An exciton in a polarizable monolayer in a magnetic field

The Rytova–Keldysh attraction with screening length r₀ = 5 is v = ∫₀^∞ e^(−t) dt/√(r² + 25t²). In excitonic units the relative motion in the continuum plane has H = −½∇² + V, with V = −v + 0.005r² for equal masses and zero pseudomomentum in a field B = 0.2. Enclose E, the third level with angular momentum m = 0.

Bounds are rounded outwards (lower ones down, upper ones up), and coefficients so as to lower each tangent and raise the parabola. Gaps and percentages come from the printed numbers.

Near 0, v ≈ 0.2 ln(5.615/r) + 0.04r, and far out v ≈ 1/r − 25/r³. Since V ≥ −1/r, the Coulomb level with two nodes, n = 5/2, gives E ≥ −1²/(2·2.5²) = −2/25. V is convex in 1/r, so it lies above its tangent at r = 4.5, 0.2541 − 1.42/r. Hence E ≥ 0.2541 − 1.42²/(2·2.5²) ≥ 0.0927. V is concave in r², so it lies below the parabola −0.1681 + 0.006039r² that touches at r = 6.7. Its frequency is ω = √0.012078, so E ≤ −0.1681 + 5ω ≤ 0.3814.

Some values, each from the unrounded v:
r | r·v | V | tangent | parabola
0.2 | 0.135 | −0.674 | −6.85 | −0.168
0.6 | 0.281 | −0.467 | −2.11 | −0.166
2 | 0.538 | −0.249 | −0.456 | −0.144
3 | 0.637 | −0.167 | −0.219 | −0.114
5 | 0.755 | −0.0259 | −0.0299 | −0.0171
6 | 0.793 | 0.0479 | 0.0174 | 0.0493
9 | 0.865 | 0.309 | 0.0963 | 0.321
20 | 0.955 | 1.95 | 0.183 | 2.25
30 | 0.977 | 4.47 | 0.207 | 5.27

Temple's E ≥ ⟨H⟩ − variance/(ρ − ⟨H⟩) needs a floor ρ under all but three levels of m = 0. The tangent at r = 5.5, with n = 7/2, gives 0.4159 − 2.231²/(2·3.5²) ≥ 0.2127, which is below E. Counting nodes in a staircase below V gives ρ = 0.541.

Lehmann's and Ritz's bounds from (1 + αr)exp(−αr), with a geometric sequence of α chosen afresh in each row. The moments (uncertified) are Ritz's, and the variance is that of the mixture with the highest Temple bound. Gaps are relative to the last ⟨v⟩.
functions | first α | ratio | ⟨r⟩ | ⟨v⟩ | variance | lower | upper | gap/⟨v⟩ | seconds, given the α
3 | 0.54 | 1.2 | 6.34 | 0.193 | 0.031 | 0.11 | 0.42 | 1.9 | 0.09
4 | 0.6 | 1.2 | 7.07 | 0.156 | 0.020 | 0.25 | 0.38 | 0.78 | 0.05
5 | 0.7 | 1.2 | 6.52 | 0.162 | 0.0075 | 0.311 | 0.351 | 0.24 | 0.06
7 | 0.6 | 1.2 | 6.14 | 0.166 | 0.0018 | 0.3286 | 0.3363 | 0.046 | 0.07
10 | 0.4 | 1.2 | 6.09 | 0.166 | 3.4e-4 | 0.3334 | 0.3346 | 0.0072 | 0.1
14 | 0.3 | 1.2 | 6.08 | 0.166 | 4.2e-5 | 0.33420 | 0.33437 | 0.0010 | 0.1
19 | 0.4 | 1.2 | 6.09 | 0.166 | 4.7e-6 | 0.334326 | 0.334349 | 1.4e-4 | 0.2

So 0.334326 ≤ E ≤ 0.334349. Half of the variance comes from r < 10 with three functions, and from r < 10 with 19. Relative to ⟨v⟩, the earlier lower bounds fall short of the best upper one by 250% (Coulomb) and 146% (tangent).

Varying B:
B | tangent | parabola | lower | upper
0.07 | −0.0248 | 0.0962 | 0.05812 | 0.05816
0.14 | 0.0347 | 0.2465 | 0.20225 | 0.20232
0.2 | 0.0927 | 0.3814 | 0.33432 | 0.33435
0.28 | 0.1751 | 0.5661 | 0.51582 | 0.51617
0.56 | 0.482 | 1.2293 | 1.17427 | 1.17486